Moment hierarchy for the spin-1/2 Heisenberg model on a four-coordinated trigonal net, J = (1, 0.8)

Spins 1/2 sit on an infinite four-coordinated trigonal net. Its 3D cell has six sites (A1 to A6), and A2(0,−1,0) is A2 shifted by (0,−1,0) cells. Each cell's twelve bonds form two symmetry classes:
class 1, J₁ = 1: A1–A2, A1–A2(0,−1,0), A3–A4, A3–A4(1,1,1), A5–A6, A5–A6(1,0,0) (making chains)
class 2, J₂ = 0.8: A1–A5, A1–A5(0,0,1), A2–A3, A2–A3(0,0,1), A4–A6, A4–A6(0,0,−1) (making chains)
H = Σ J Sᵢ·Sⱼ counts each bond once, with ħ = 1. Bound the ground-state energy per site, e.

Bounds and proved ranges are rounded outwards (lower ends down, upper ends up), and a tiny safety margin can shift even round values. Gaps and percentages come from the printed numbers.

Let c₁, c₂ be the means of ⟨S·S⟩ over each class. Then e = c₁ + 0.8 c₂. Squares give a first bound. Their four-spin terms cancel by S×S = iS, and an unbonded pair is given its extreme S·S.
Let S be A1's spin, and L₁ the sum over A2, A2(0,−1,0) and L₂ the sum over A5, A5(0,0,1). For U = −2.66 S − 0.5 L₁ − 0.38 L₂ + iS×(L₁ + 0.76 L₂) and V = 1.33 + S·(L₁ + 0.76 L₂),
  0 ≤ U†·U + V² = 7.0756 + 8.64 S·L₁ + 6.9312 S·L₂ + L₁² + 1.52 L₁·L₂ + 0.5776 L₂².
On average S·L₁ = 2c₁, S·L₂ = 2c₂, L₁² ≤ 2, L₁·L₂ ≤ 1 and L₂² ≤ 2, so 17.28 c₁ + 13.8624 c₂ ≥ −11.7508.
Multiplying by 0.05771 gives e ≥ −0.67814 + R, with the remainder R = 0.00278 c₁ + 0.0000009 c₂ (rounded away from zero). Since c₁ ≥ −3/4 and c₂ ≥ −3/4, R ≥ −0.00209. So e ≥ −0.6803.

Any state bounds e from above. These repeat a unit along the given cell vectors, perhaps with commuting or disjoint gates on top, so that interval arithmetic can evaluate them on the infinite lattice.
optimized unit | repeated by | e ≤
six unentangled spins | (1,0,0) (0,1,0) (0,0,1) | −0.45 + 10⁻⁶
six spins with 12 commuting gates exp(−iθSᶻSᶻ), one a bond, in local axes | (1,0,0) (0,1,0) (0,0,1) | −0.5779
one 12-site cluster | (1,2,1) (1,0,0) (0,0,1) | −0.5334
one 16-site and one 8-site cluster joined by three 4-site, three 3-site and one 2-site gate | (1,2,0) (1,0,0) (0,0,2) | −0.5768

The matrix ⟨P†Q⟩ over any list of operators is positive semidefinite in every state. A ground state averaged over symmetries keeps its energy, so entries can be equated under translations and 12 point operations, and many vanish or coincide by spin symmetries and time reversal. Optimizing over the remaining entries, or moments, is a semidefinite program, whose dual certificate is verified in interval arithmetic. The list is centred on A1, with 1 included, and reach is the sum of an operator's sites' distances from the centre, in bonds. For example, with A1, A2, A5 as sites 0 to 2, the matrix's real part, summed over components, includes
P \ Q | S₀ | S₁ | S₂ | iS₀×S₁ | iS₀×S₂
S₀ | 3/4 | c₁ | c₂ | −c₁ | −c₂
S₁ | c₁ | 3/4 | ⟨S₁·S₂⟩ | c₁ | 0
S₂ | c₂ | ⟨S₁·S₂⟩ | 3/4 | 0 | c₂
iS₀×S₁ | −c₁ | c₁ | 0 | 3/8 − (1/2)c₁ | (1/2)⟨S₁·S₂⟩
iS₀×S₂ | −c₂ | 0 | c₂ | (1/2)⟨S₁·S₂⟩ | 3/8 − (1/2)c₂

rung | operators added (how many) | moments | e ≥ | relative gap to −0.5779 | uncertified c₁, c₂ | seconds
1 | Sᵢ to reach 1 (5) | 6 | −1.3501 | 134% | −0.75, −0.75 | <0.1
2 | Sᵢ to reach 3 (43) | 107 | −1.3501 | 134% | −0.75, −0.75 | <0.1
3 | Sᵢ·Sⱼ on bonds to reach 3 (16) | 148 | −0.9001 | 56% | −0.50, −0.50 | <0.1
4 | Sᵢ×Sⱼ on bonds to reach 5 (52) | 526 | −0.6353 | 9.9% | −0.38, −0.32 | 0.3
5 | rank-2 SᵢSⱼ on bonds to reach 3 (16) | 526 | −0.6353 | 9.9% | −0.38, −0.32 | 0.3
6 | products of spins two steps apart to reach 2 (54) | 1129 | −0.6233 | 7.9% | −0.37, −0.31 | 1
7 | three-spin products to reach 2 (24) | 1219 | −0.6217 | 7.6% | −0.37, −0.31 | 1
8 | Sᵢ to reach 4 (93); Sᵢ·Sⱼ on bonds to reach 5 (52); Sᵢ×Sⱼ on bonds to reach 7 (120); rank-2 SᵢSⱼ on bonds to reach 5 (52); three-spin products to reach 3 (72) | 4064 | −0.6130 | 6.1% | −0.37, −0.31 | 40
Rank 2 is the symmetric traceless part of the tensor product, and pairs two steps apart get all three products. Three-spin products live on connected triples, as Sᵢ(Sⱼ·Sₖ) and Sᵢ·(Sⱼ×Sₖ). The levels of a three-arm star require 2c₁ + c₂ ≥ −1.25, but rungs 1, 2 and 3 have −2.25, −2.25 and −1.50. Rung 4 has −1.08.

Starting from rung 7's −0.6217, each group of operators is either dropped or extended by one shell, and the extensions' gains were used to choose rung 8:
operators | e ≥ if dropped | next reach (how many) | moments | e ≥ if extended
Sᵢ | −0.6419 | 4 (93) | 1816 | −0.6189
Sᵢ·Sⱼ on bonds | −0.6217 | 5 (52) | 1538 | −0.6217
Sᵢ×Sⱼ on bonds | −0.6408 | 7 (120) | 2623 | −0.6169
rank-2 SᵢSⱼ on bonds | −0.6217 | 5 (52) | 1538 | −0.6217
products of spins two steps apart | −0.6264 | not run | – | –
three-spin products | −0.6233 | 3 (72) | 1495 | −0.6188
Dropping Sᵢ costs most, 0.0202 or 46% of that rung's gap. Of the extensions that were run, that of Sᵢ×Sⱼ on bonds gains most, 0.0048 or 11% of that rung's gap. Adding Sᵢ·Sⱼ on bonds gained 0.45 at first, but none of that is lost by dropping them now.

Rung 8 raises the −0.6803 worked out above to −0.6130, with a separate certificate that isn't printed. So −0.6130 ≤ e ≤ −0.5779, which is 0.1279 to 0.1630 below the unentangled state's −0.45. Quantum Monte Carlo on 768 sites at temperature 1/40 gives an uncertified −0.5924 ± 0.0001, 59% of the way from the lower bound to the upper. Minimizing and maximizing a mean under rung 7 and e ≤ −0.5779 bounds it too.
symmetry-averaged mean | rung 8, uncertified | best trial state | proved range
c₁ | −0.367 | −0.343 | −0.447 to −0.245
c₂ | −0.307 | −0.294 | −0.416 to −0.163
S·S on A1–A6 (2 steps) | 0.190 | not run | 0.068 to 0.243
S·S on A1–A3 (2 steps) | 0.188 | not run | 0.065 to 0.243
S·S on A1–A4(0,0,1) (3 steps) | −0.187 | not run | −0.338 to 0.024
S·S on A1–A4 (3 steps) | −0.182 | not run | −0.352 to 0.048
S·S on A1–A6(0,−1,0) (4 steps) | 0.175 | not run | not run

At other values of J₂, rung 7 and a state with commuting gates, its repeating unit and angles chosen afresh for each row, give these bounds, beside the rung's uncertified means:
J₂ | e ≥ | e ≤ | relative gap | c₁ | c₂ | S·S on A1–A6
0.2 | −0.4803 | −0.4349 | 10% | −0.45 | −0.14 | 0.12
0.4 | −0.5155 | −0.4743 | 8.7% | −0.43 | −0.21 | 0.16
0.6 | −0.5635 | −0.5224 | 7.9% | −0.40 | −0.27 | 0.18
1 | −0.6875 | −0.6394 | 7.5% | −0.34 | −0.34 | 0.20
1.2 | −0.7587 | −0.7054 | 7.6% | −0.32 | −0.37 | 0.20
1.6 | −0.9126 | −0.8463 | 7.8% | −0.27 | −0.40 | 0.18